The spectral gap from a supersymmetric partner

(a) On the line let W = 2 tanh³x + 2 tanh x − 1/2 and H₋ = −d²/dx² + W² − W′. Bound the gap Δ above its ground state.
(b) As in (a), with W = 2 tanh³x + 3 tanh x − 1/2.

Bounds are rounded outwards (lower ones down, upper ones up). Percentages come from the rounded numbers as printed.

(a) With Q = d/dx + W, H₋ = Q†Q annihilates the normalizable exp(−∫W). QQ† has the same spectrum without that zero, so Δ is the lowest level of H = QQ† = −d²/dx² + V, with V = W² + W′. Put t = tanh x ∈ (−1, 1), so that t′ = 1 − t² and V = 4t⁶ + 2t⁴ − 2t³ + 8t² − 2t + 9/4, which tends to 81/4 on the left and 49/4 on the right.

The Bakry–Émery bound Δ ≥ inf 2W′ says nothing, as 2W′ = −12t⁴ + 8t² + 4 gets down to 0.

For real w(x), integrating ‖ψ′ + wψ‖² by parts gives H = A†A + U, with A = d/dx + w and U = V + w′ − w². As A†A ≥ 0, Δ ≥ inf U, and a number lies under U if the difference can be written with no negative term.

With w = at, U = 4t⁶ + 2t⁴ − 2t³ + (−a² − a + 8)t² − 2t + a + 9/4, and inf U is largest near a = 1.95. For w = 2t,
  w′ = 2 − 2t² and w² = 4t²
  U = 4t⁶ + 2t⁴ − 2t³ + 2t² − 2t + 17/4
  U − 29/8 = 4t⁶ + 2t⁴ − 2t³ + 2t² − 2t + 5/8 = (t − 1/2)²[4t²(t + 1/2)² + 4(t + 1/4)² + 9/4] + t²/4 ≥ 0
so Δ ≥ 29/8 = 3.625.

With w = bt + a, U = 4t⁶ + 2t⁴ − 2t³ + (−b² − b + 8)t² − (2ab + 2)t − a² + b + 9/4, and inf U is largest near a = −0.464 and b = 2.50. For w = 49t/20 − 9/20,
  w′ = 49/20 − 49t²/20 and w² = 2401t²/400 − 441t/200 + 81/400
  U = 4t⁶ + 2t⁴ − 2t³ − 181t²/400 + 41t/200 + 1799/400
  U − 221/50 = (t − 1/2)²[4t²(t + 1/2)² + 4(t + 1/4)² + 19/400] + (t/400 + 1/320) ≥ 0
so Δ ≥ 221/50 = 4.42.

No orthogonality is needed for an upper bound on the partner. Take ψ = φ = e^(x/2) (sech x)^(11/4), so that ψ′/φ = 1/2 − 11t/4. Averaging over the normalized φ², (n + 11/2)⟨tⁿ⁺¹⟩ = n⟨tⁿ⁻¹⟩ + ⟨tⁿ⟩, so ⟨t⟩ = 2/11, ⟨t²⟩ = 2/11, ⟨t³⟩ = 4/55, ⟨t⁴⟩ = 4/55 and ⟨t⁶⟩ = 8/209. Then
  kinetic = ⟨121t²/16 − 11t/4 + 1/4⟩ = 11/8 − 1/2 + 1/4 = 9/8
  potential = ⟨4t⁶ + 2t⁴ − 2t³ + 8t² − 2t + 9/4⟩ = 32/209 + 8/55 − 8/55 + 16/11 − 4/11 + 9/4 = 2921/836
and Δ ≤ 9/8 + 2921/836 = 7723/1672 < 4.6191.

So 4.4200 ≤ Δ ≤ 4.6191, a gap of 4.3% of Δ itself. Numerically (uncertified) Δ ≈ 4.61425. On the same scale the lower bounds 3.6250 and 4.4200 miss it by 21% and 4.2%, and the upper by 0.11%.

(b) Put t = tanh x ∈ (−1, 1), so that t′ = 1 − t² and V = 4t⁶ + 6t⁴ − 2t³ + 12t² − 3t + 13/4, which tends to 121/4 on the left and 81/4 on the right.

The Bakry–Émery bound Δ ≥ inf 2W′ says nothing, as 2W′ = −12t⁴ + 6t² + 6 gets down to 0.

With w = at, U = 4t⁶ + 6t⁴ − 2t³ + (−a² − a + 12)t² − 3t + a + 13/4, and inf U is largest near a = 2.59. For w = 5t/2,
  w′ = 5/2 − 5t²/2 and w² = 25t²/4
  U = 4t⁶ + 6t⁴ − 2t³ + 13t²/4 − 3t + 23/4
  U − 5 = 4t⁶ + 6t⁴ − 2t³ + 13t²/4 − 3t + 3/4 = 3(t − 1/2)² + 4t²(t − 1/4)² + 4t⁶ + 2t⁴ ≥ 0
so Δ ≥ 5.

With w = bt + a, U = 4t⁶ + 6t⁴ − 2t³ + (−b² − b + 12)t² − (2ab + 3)t − a² + b + 13/4, and inf U is largest near a = −0.505 and b = 3.24. For w = 10t/3 − 1/2,
  w′ = 10/3 − 10t²/3 and w² = 100t²/9 − 10t/3 + 1/4
  U = 4t⁶ + 6t⁴ − 2t³ − 22t²/9 + t/3 + 19/3
  U − 121/20 = 4t⁶ + 6t⁴ − 2t³ − 22t²/9 + t/3 + 17/60 = (t − 1/2)²[(t + 1/3)²[4(t + 1/6)² + 616/333] + (1900/333)(t + 227/570)²] + (125/684)(t − 3/25)² ≥ 0
so Δ ≥ 121/20 = 6.05.

Take ψ = φ = e^(x/2) (sech x)^(7/2), so that ψ′/φ = 1/2 − 7t/2. Averaging over the normalized φ², (n + 7)⟨tⁿ⁺¹⟩ = n⟨tⁿ⁻¹⟩ + ⟨tⁿ⟩, so ⟨t⟩ = 1/7, ⟨t²⟩ = 1/7, ⟨t³⟩ = 1/21, ⟨t⁴⟩ = 1/21 and ⟨t⁶⟩ = 5/231. Then
  kinetic = ⟨49t²/4 − 7t/2 + 1/4⟩ = 7/4 − 1/2 + 1/4 = 3/2
  potential = ⟨4t⁶ + 6t⁴ − 2t³ + 12t² − 3t + 13/4⟩ = 20/231 + 2/7 − 2/21 + 12/7 − 3/7 + 13/4 = 4447/924
and Δ ≤ 3/2 + 4447/924 = 5833/924 < 6.313.

So 6.050 ≤ Δ ≤ 6.313, a gap of 4.2% of Δ itself. Numerically (uncertified) Δ ≈ 6.3075. On the same scale the lower bounds 5.000 and 6.050 miss it by 21% and 4.1%, and the upper by 0.087%.